Proving the ground-state spin of a wheel with 7 spokes as the repulsion varies

The eight sites have one orbital each, and the 14 bonds are 1–2–…–8, 1–7, 1–8, 2–8, 3–8, 4–8, 5–8 and 6–8. The Hamiltonian is H = −t Σ hᵢⱼ + Σ εᵢnᵢ + U Σ nᵢ↑nᵢ↓, where hᵢⱼ = Σσ (c†ᵢσ cⱼσ + h.c.) hops along a bond. Here t = −1, so energies are in units of |t|. The site energy εᵢ is 1 on sites 1, 2, 3, 4, 5, 6 and 7, and 0 elsewhere.

E(S) is the finite model's lowest energy with eight electrons and total spin S. Which spin is lowest at each point of 3 ≤ U ≤ 12?

Lower bounds are rounded down, intervals where the spin is proved are rounded inwards, and those that contain a crossing outwards. Percentages come from the printed intervals.

The one-electron levels are −1.541, −0.802 (twice), 0.555 (twice), 2.247 (twice) and 4.541, so eight free electrons leave an open shell, with two in the two orbitals at 0.555. Values on a grid prove nothing in between, but each E is a minimum of functions linear in U, and so is concave. It therefore lies above the chord through any two lower bounds, between their points, and below the straight line ⟨H(U)⟩ of any one trial state, whose slope is that state's number of doubly occupied sites. The lower bounds below come from verified Cholesky factorizations (the numbers of multiplets are 1764 for S = 0 and 2352 for S = 1; 41 s in all), and the lines from the lowest state at each point, rounded upwards.

U | E(0) ≥ | line above E(0) | E(1) ≥ | line above E(1) | other spins ≥
3 | −0.0751 | −4.1391 + 1.3548U | −0.2068 | −4.3411 + 1.3782U | 1.6216
4 | 1.1654 | −3.3315 + 1.1243U | 1.0693 | −3.6117 + 1.1703U | 2.4935
5 | 2.1705 | −2.2623 + 0.8866U | 2.1261 | −2.5768 + 0.9406U | 3.1777
5.5 | 2.5852 | −1.6695 + 0.7737U | 2.5670 | −1.9626 + 0.8236U | 3.4591
5.8 | 2.8078 | −1.3126 + 0.7105U | 2.8039 | −1.5792 + 0.7558U | 3.6112
6 | 2.9458 | −1.0783 + 0.6708U | 2.9506 | −1.3225 + 0.7123U | 3.7063
6.5 | 3.2581 | −0.5158 + 0.5807U | 3.2810 | −0.6939 + 0.6116U | 3.9242
6.8 | 3.3935 | 0.6056 + 0.4101U | 3.4563 | −0.3355 + 0.5577U | 4.0426
8 | 3.8304 | 1.2461 + 0.3231U | 4.0182 | 0.8872 + 0.3914U | 4.4412
12 | 4.7631 | 2.7543 + 0.1675U | 4.9285 | 3.0538 + 0.1563U | 5.2458

The lines above E(0) from U = 8 and 12 meet at U ≈ 9.6928, at a height of 4.3778. The nearest rival chord, under E(1), is at 4.4034 there and clears both ends too, so S = 0 on that whole interval. Between U = 5.8 and 6, the chord under E(0) minus the line −1.5792 + 0.7558U above E(1) goes from 0.00336 to −0.0098, which gives S = 1 from 5.8 up to 5.85. Between U = 6 and 5.8, the chord under E(1) minus the line −1.0783 + 0.6708U above E(0) goes from 0.0041 to −0.00844, which gives S = 0 from 6 down to 5.94. The points were chosen one at a time, each near the middle of a long stretch that was still open. Using every interval's chords and the lines from its two ends, they decide this much:

point added | proved | share of the range left open
3 and 12 | S = 1 on (3, 3.15); S = 0 on (11.6, 12) | 94%
8 | S = 1 on (3, 3.22); S = 0 on (7.65, 12) | 49%
6 | S = 1 on (3, 3.35); S = 0 on (5.99, 6.02) and (7.12, 12) | 42%
5 | S = 1 on (3, 3.51) and (4.76, 5.26); S = 0 on (5.98, 6.02) and (7.12, 12) | 34%
4 | S = 1 on (3, 5.26); S = 0 on (5.98, 6.02) and (7.12, 12) | 20%
6.5 | S = 1 on (3, 5.26); S = 0 on (5.98, 6.74) and (6.89, 12) | 9.7%
5.5 | S = 1 on (3, 5.67); S = 0 on (5.96, 6.74) and (6.89, 12) | 4.9%
5.8 | S = 1 on (3, 5.85); S = 0 on (5.94, 6.74) and (6.89, 12) | 2.7%
6.8 | S = 1 on (3, 5.85); S = 0 on (5.94, 12) | 1.0%

The triplet and the singlet cross somewhere in 5.85 ≤ U ≤ 5.94. At U = 5.8 their lines' slopes are 0.7558 and 0.7105, so raising U favours the singlet.